Torsional levels of propargylamine

Let φ be the C–C–N–(lone pair) dihedral angle of propargylamine (SMILES C#CCN). In cm⁻¹, on 2π-periodic functions,

H = −(d/dφ)F(d/dφ) + V, F = 10.1 − 0.3 cos φ,
V = 783 + 325 cos φ − 69 cos 2φ + 378 cos 3φ − 11 cos 4φ.

V was fitted to MP2/def2-TZVPP energies along a relaxed scan (rms error 4 cm⁻¹), and F to the inverse reduced moment of inertia; the rounded numbers define H. Let E₀ < E₁ < … be the levels whose states are even in φ. Bound the ground level E₀ and the spacings above it, and find what they prove about the shape of propargylamine. All claims are about this model, not about experiment.

Bounds, including derived ones, the tabulated min U and any figure marked "at least", are rounded outwards (lower ones down, upper ones up). Percentages come from the printed numbers.

Between 0° and 180°, V peaks at 0° (1406.0) and 114° (1057.6). The well at 64° has V = 600.86 and V″ = 2977.7, so its harmonic quantum is √(2·9.9676·2977.7) = 243.64 and its harmonic ground level 722.68. The well at 180° has V = 0.00 and V″ = 4179.0, so its harmonic quantum is √(2·10.400·4179.0) = 294.83 and its harmonic ground level 147.42.

For any S(φ), Barta's inequality with exp S gives E₀ ≥ min U, where U = V − (FS′)′ − FS′². A cosine series S makes U a polynomial in cos φ, whose minimum is checked by Sturm's theorem.

S = −7.6 cos φ gives U ≈ 491.3 + 252.6 cos φ + 225.0 cos 2φ + 373.7 cos 3φ − 11.0 cos 4φ, with the minima 79.8 at 70° and 79.0 at 180°.

S = −7.949 cos φ + 1.417 cos 2φ gives a U with the minima 141.707 at 94° and 141.548 at 170°.

S = −7.6271546 cos φ + 1.6112178 cos 2φ + 0.04970258 cos 3φ gives a U with the minima 141.696915 at 128°, 141.696908 at 162° and 141.696907 at 180°.

cosines in S | best min U found | distance to the upper bound 141.697076, relative to the zero-point energy 142 | time
1 | 79.0 | 44% | 90 ms
2 | 141.54 | 0.11% | 100 ms
3 | 141.69690 | 0.00012% | 200 ms

Excited levels need another argument. Keep cos mφ for m ≤ M. Within the omitted waves H ≥ 9.8m², and only the first 4 of them couple back, so a finite matrix bounds every level from below. That floor passes E₂ only from m ≈ √(716.1/9.8) = 8.5. The upper ends are Ritz values, and the results after this table use M = 24. Rows that would repeat the one above are left out.

M | E₀ | E₂ | time
4 | [28, 192] | [380, 918] | 5 ms
8 | [140.2, 143.1] | [714.0, 716.9] | 8 ms
12 | [141.693, 141.705] | [716.0767, 716.0781] | 10 ms
16 | [141.697072, 141.697086] | [716.077382, 716.077385] | 10 ms
20 | [141.697075, 141.697076] | [716.077382, 716.077383] | 20 ms

In this table Barta's bound with 3 cosines is passed at M = 16. The lowest harmonic level, 147.42, is too high by at least 5.7.

With E₁ in [657.5602, 657.5603], the spacing E₁ − E₀ is 515.86 to 515.87. The same truncation works in the other sector, where the bounds are subtracted before rounding. Among sin mφ, the lowest level is 271.27 to 271.28 above E₀. E₀ is about 915.9 below the lowest peak, at 114°.

Which levels belong to the well at 64°? A Ritz vector's residual, over the certified distance to the neighbouring levels, bounds the error in any probability (Davis–Kahan), here by 2×10⁻⁵. The weights from 0° to 114°, with its symmetric images, are:

level | energy | weight
E₀ | [141.697075, 141.697076] | ≤ 0.001
E₁ | [657.5602, 657.5603] | ≤ 0.001
E₂ | [716.077382, 716.077383] | ≥ 0.999

So E₂ is the first of these levels to lie mostly in that range, and it is below the well's rim, 1057.6. That conformer of propargylamine is 574.38 to 574.39 cm⁻¹ above the ground level. Against the well at 180°, the minima alone would say 600.86, and the harmonic levels 575.26.

Gaps and ratios use the printed bounds unless stated. Intermediate decimals and uncertified values are each rounded from full precision, but the harmonic levels and the differences between wells use the printed ones.